Weighted Anderson clusters for a spin-½ Heisenberg strip with three sites and one pentagon per cell

Each cell n ∈ ℤ has spins aₙ, bₙ and cₙ of length ½ (ħ = 1), and

H = Σₙ [aₙ·cₙ + bₙ·aₙ₊₁ + aₙ·aₙ₊₁ + cₙ·bₙ₊₁].

Bound the ground-state energy per cell, e, by sharing each coupling among its copies in a finite cluster, equally and then optimally.

Gaps come from the printed, rounded bounds.

If the translates of K add up to H, then e is at least K's lowest level. All bounds are verified and rounded outwards. On the consecutive sites a₁, b₁, c₁, a₂, b₂ (written a₁…b₂), equal shares give

K = a₁·c₁ + b₁·a₂ + a₁·a₂ + c₁·b₂.

The sectors of K begin at −1.928 for total spin ½ (5 multiplets), −0.809 for 3/2 (4) and 1 for 5/2 (1). The lowest is a root of 4λ³ + 8λ² − λ − 3. So e ≥ −1.928.

On a₁…a₃, equal shares give

K = (1/2) (a₁·c₁ + a₂·c₂ + b₁·a₂ + b₂·a₃ + a₁·a₂ + a₂·a₃) + c₁·b₂.

The sectors of K begin at −1.524 for total spin ½ (14 multiplets), −1.5453 for 3/2 (14), −0.326 for 5/2 (6) and 1 for 7/2 (1). The lowest is a root of 256λ⁴ + 448λ³ − 140λ − 23. So e ≥ −1.546.

The lowest multiplet has ⟨a₁·c₁⟩ = −0.09 and ⟨a₂·c₂⟩ = −0.38; ⟨b₁·a₂⟩ = −0.38 and ⟨b₂·a₃⟩ = −0.09. To first order, moving part of a positive coupling to a copy with a higher mean raises the level. Optimizing and rounding gives

K = 0.54 a₁·c₁ + 0.46 a₂·c₂ + 0.46 b₁·a₂ + 0.54 b₂·a₃ + 0.5 a₁·a₂ + 0.5 a₂·a₃ + c₁·b₂.

The sectors of K begin at −1.5283 for total spin ½, −1.523 for 3/2, −0.357 for 5/2 and 1 for 7/2. So e ≥ −1.529. This cluster's −1.528 in the table below uses the shares before rounding.

Matrix-product states of bond dimension χ give e ≤ −1.058 (χ = 2), −1.334 (χ = 4), −1.377 (χ = 8), −1.391 (χ = 16) and −1.396 (χ = 32 to 48). For 12 of the 27 clusters tried, picked by their results, the table has the lower bound with equal shares, that level's total spin, and the bound with optimized shares. A gap is the distance to −1.396 as a fraction of |e| ≈ 1.396.

cluster | spins | states | equal shares | total spin | gap | optimized | gap | time
a₁…b₂ | 5 | 32 | −1.928 | ½ | 38% | −1.928 | 38% | 0.01 s
a₁…c₂ | 6 | 64 | −1.872 | 1 | 34% | −1.868 | 34% | 0.01 s
a₁…a₃ | 7 | 128 | −1.546 | 3/2 | 11% | −1.528 | 9.5% | 0.02 s
a₁…b₃ | 8 | 256 | −1.679 | 0 | 20% | −1.528 | 9.5% | 0.05 s
c₁…b₄ | 9 | 512 | −1.644 | ½ | 18% | −1.508 | 8.0% | 0.04 s
a₁…a₄ | 10 | 1024 | −1.573 | 1 | 13% | −1.483 | 6.2% | 0.1 s
a₁…b₄ | 11 | 2048 | −1.575 | ½ | 13% | −1.479 | 5.9% | 0.2 s
b₁…c₄ | 11 | 2048 | −1.643 | ½ | 18% | −1.500 | 7.4% | 0.1 s
c₁…a₅ | 11 | 2048 | −1.575 | ½ | 13% | −1.479 | 5.9% | 0.2 s
a₁…c₄ | 12 | 4096 | −1.599 | 0 | 15% | −1.475 | 5.7% | 0.4 s
a₁…a₅ | 13 | 8192 | −1.523 | ½ | 9.1% | −1.449 | 3.8% | 0.4 s
a₁…b₅ | 14 | 16384 | −1.529 | 0 | 9.5% | −1.443 | 3.4% | 1 s

So −1.443 ≤ e ≤ −1.396. The lower bound comes from the row a₁…b₅, by a separate certificate that is not printed. Optimized, c₁…b₄ already beats the −1.523 of 13 spins with equal shares. On a₁…b₄ optimizing gains 0.096. With the rest kept equal, reweighting aₙ·cₙ alone recovers 19% of the unrounded gain; bₙ·aₙ₊₁ alone, 6%; aₙ·aₙ₊₁ alone, 31%; cₙ·bₙ₊₁ alone, 25% (separate gains need not add up).

On a₁…b₅, the rounded shares below, listed from left to right, prove e ≥ −1.444. This cluster's −1.443 in the table above uses the shares before rounding. At the optimum, some state of the lowest level gives all copies of a term one mean. The means are uncertified.

term | copies' means at equal shares | new shares | common mean at the optimum | trial state
aₙ·cₙ | −0.67, −0.26, −0.20, −0.25 | 0.14, 0.29, 0.4, 0.17 | −0.397 | −0.367
bₙ·aₙ₊₁ | −0.62, −0.62, −0.29, −0.24 | 0.1, 0.41, 0.32, 0.17 | −0.403 | −0.367
aₙ·aₙ₊₁ | −0.15, −0.11, −0.10, −0.53 | 0.14, 0.34, 0.37, 0.15 | −0.173 | −0.174
cₙ·bₙ₊₁ | −0.19, −0.59, −0.62, −0.67 | 0.3, 0.34, 0.31, 0.05 | −0.469 | −0.489

Periodic rings have the uncertified energies per cell −1.4062 for 3 cells (inside [−1.443, −1.396]), −1.4330 for 4 (inside) and −1.3523 for 5 (above).

With coupling J on cₙ·bₙ₊₁, the cluster a₁…a₃ has these rounded best shares. The upper bounds use χ ≤ 16.

J | equal-share bound | shares of aₙ·cₙ | bₙ·aₙ₊₁ | aₙ·aₙ₊₁ | e ≥ | e ≤
0.25 | −1.347 | 0.2, 0.8 | 0.8, 0.2 | 0.5, 0.5 | −1.208 | −1.125
0.5 | −1.369 | 0.32, 0.68 | 0.68, 0.32 | 0.5, 0.5 | −1.301 | −1.192
1.5 | −1.909 | 0.75, 0.25 | 0.25, 0.75 | 0.5, 0.5 | −1.783 | −1.686
2 | −2.277 | 1, 0 | 0, 1 | 0.5, 0.5 | −2.097 | −2.033